Testing twelve moments of two boson modes

The a are boson annihilation operators. Does any state have these means?
  (a) ⟨a₁²⟩ = 0.7, ⟨a₂²⟩ = 0.1, ⟨a₁a₂⟩ = −0.3, ⟨a₁†a₁⟩ = 0.75, ⟨a₂†a₁⟩ = −0.4, ⟨a₂†a₂⟩ = 0.6, ⟨a₁²a₂²⟩ = 0.7, ⟨a₁†²a₁²⟩ = 0.6, ⟨a₂†²a₂²⟩ = 0.7, ⟨a₁†a₁²a₂⟩ = −0.5, ⟨a₂†a₁a₂²⟩ = 0.5, ⟨a₁†a₂†a₁a₂⟩ = 0.25
  (b) ⟨a₁²⟩ = 0.32, ⟨a₂²⟩ = 0.32, ⟨a₁a₂⟩ = 0.22, ⟨a₁†a₁⟩ = 0.12, ⟨a₂†a₁⟩ = 0.42, ⟨a₂†a₂⟩ = 0.36, ⟨a₁²a₂²⟩ = 0, ⟨a₁†²a₁²⟩ = 0.16, ⟨a₂†²a₂²⟩ = 0.16, ⟨a₁†a₁²a₂⟩ = 0, ⟨a₂†a₁a₂²⟩ = 0, ⟨a₁†a₂†a₁a₂⟩ = 0.16
  (c) ⟨a₁²⟩ = 0.4, ⟨a₂²⟩ = 0.4, ⟨a₁a₂⟩ = 0.2, ⟨a₁†a₁⟩ = 0.5, ⟨a₂†a₁⟩ = 0.5, ⟨a₂†a₂⟩ = 0.6, ⟨a₁²a₂²⟩ = 0, ⟨a₁†²a₁²⟩ = 0.4, ⟨a₂†²a₂²⟩ = 0.6, ⟨a₁†a₁²a₂⟩ = −0.2, ⟨a₂†a₁a₂²⟩ = −0.1, ⟨a₁†a₂†a₁a₂⟩ = 0
  (d) ⟨a₁²⟩ = 0, ⟨a₂²⟩ = 0.1, ⟨a₁a₂⟩ = −0.2, ⟨a₁†a₁⟩ = 0.4, ⟨a₂†a₁⟩ = 0.7, ⟨a₂†a₂⟩ = 0.3, ⟨a₁²a₂²⟩ = 0.1, ⟨a₁†²a₁²⟩ = 0.3, ⟨a₂†²a₂²⟩ = 0.3, ⟨a₁†a₁²a₂⟩ = −0.2, ⟨a₂†a₁a₂²⟩ = 0.1, ⟨a₁†a₂†a₁a₂⟩ = 0.2

(a) For A = x₁ + x₂·a₁² + x₃·a₂†a₁ + x₄·a₂†² with real x, every state has ⟨A†A⟩ = xᵀMx ≥ 0. Here Mᵢⱼ is the real part of ⟨Oᵢ†Oⱼ⟩, for the operators O in A. The given means are real, so the adjoint of each operator has the same mean:
  M₁₁ = 1; M₁₂ = ⟨a₁²⟩; M₁₃ = ⟨a₂†a₁⟩; M₁₄ = ⟨a₂²⟩
  M₂₂ = ⟨a₁†²a₁²⟩; M₂₃ = ⟨a₁†a₁²a₂⟩; M₂₄ = ⟨a₁²a₂²⟩
  M₃₃ = ⟨a₁†a₁⟩ + ⟨a₁†a₂†a₁a₂⟩; M₃₄ = 2⟨a₁a₂⟩ + ⟨a₂†a₁a₂²⟩
  M₄₄ = 2 + 4⟨a₂†a₂⟩ + ⟨a₂†²a₂²⟩
With the given numbers, M = [[1, 0.7, −0.4, 0.1], [0.7, 0.6, −0.5, 0.7], [−0.4, −0.5, 1, −0.1], [0.1, 0.7, −0.1, 5.1]]. No principal 2 × 2 minor is negative. Completing squares,
  10xᵀMx = (1/6)(7x₁ + 6x₂ − 5x₃ + 7x₄)² + (1/66)(11x₁ + 11x₃ − 43x₄)² + 4(x₃ + 3x₄)² − (233/11)x₄².

The squared forms are independent, so a negative coefficient makes xᵀMx negative for some x, and no state has these means. For example, A = 3 − 2a₂†a₁ − 6a₁² + a₂†² demands 11 − 8⟨a₁a₂⟩ − 12⟨a₂†a₁⟩ − 36⟨a₁²⟩ + 4⟨a₁†a₁⟩ + 6⟨a₂²⟩ + 4⟨a₂†a₂⟩ − 4⟨a₂†a₁a₂²⟩ − 12⟨a₁²a₂²⟩ + 4⟨a₁†a₂†a₁a₂⟩ + 24⟨a₁†a₁²a₂⟩ + 36⟨a₁†²a₁²⟩ + ⟨a₂†²a₂²⟩ ≥ 0, but 11 − 8·(−0.3) − 12·(−0.4) − 36·0.7 + 4·0.75 + 6·0.1 + 4·0.6 − 4·0.5 − 12·0.7 + 4·0.25 + 24·(−0.5) + 36·0.6 + 0.7 = −0.1.

(b) With the given numbers, M = [[1, 0.32, 0.42, 0.32], [0.32, 0.16, 0, 0], [0.42, 0, 0.28, 0.44], [0.32, 0, 0.44, 3.6]]. Completing squares,
  50xᵀMx = 8(2x₁ + x₂)² + (1/14)(21x₁ + 14x₃ + 22x₄)² + (1/7126)(−119x₁ + 1018x₄)² − (7883/509)x₁².

No state has these means: A = 1 − a₂†a₁ − a₁² demands 1 − 2⟨a₂†a₁⟩ − 2⟨a₁²⟩ + ⟨a₁†a₁⟩ + ⟨a₁†a₂†a₁a₂⟩ + 2⟨a₁†a₁²a₂⟩ + ⟨a₁†²a₁²⟩ ≥ 0, but 1 − 2·0.42 − 2·0.32 + 0.12 + 0.16 + 0.16 = −0.04.

(c) With the given numbers, M = [[1, 0.4, 0.5, 0.4], [0.4, 0.4, −0.2, 0], [0.5, −0.2, 0.5, 0.3], [0.4, 0, 0.3, 5]]. Completing squares,
  10xᵀMx = (2x₁ + 2x₂ − x₃)² + (1/4)(7x₁ + 4x₃ + 3x₄)² + (1/764)(−5x₁ + 191x₄)² − (1200/191)x₁².

No state has these means: A = 1 − a₂†a₁ − a₁² demands 1 − 2⟨a₂†a₁⟩ − 2⟨a₁²⟩ + ⟨a₁†a₁⟩ + ⟨a₁†a₂†a₁a₂⟩ + 2⟨a₁†a₁²a₂⟩ + ⟨a₁†²a₁²⟩ ≥ 0, but 1 − 2·0.5 − 2·0.4 + 0.5 + 2·(−0.2) + 0.4 = −0.3.

(d) With the given numbers, M = [[1, 0, 0.7, 0.1], [0, 0.3, −0.2, 0.1], [0.7, −0.2, 0.6, −0.3], [0.1, 0.1, −0.3, 3.5]]. Completing squares,
  10xᵀMx = (1/3)(3x₂ − 2x₃ + x₄)² + (7/6)(3x₁ + 2x₃ − x₄)² + (1/134)(9x₁ + 67x₄)² − (74/67)x₁².

No state has these means: A = 2 − 3a₂†a₁ − 2a₁² demands 4 − 12⟨a₂†a₁⟩ − 8⟨a₁²⟩ + 9⟨a₁†a₁⟩ + 9⟨a₁†a₂†a₁a₂⟩ + 12⟨a₁†a₁²a₂⟩ + 4⟨a₁†²a₁²⟩ ≥ 0, but 4 − 12·0.7 + 9·0.4 + 9·0.2 + 12·(−0.2) + 4·0.3 = −0.2.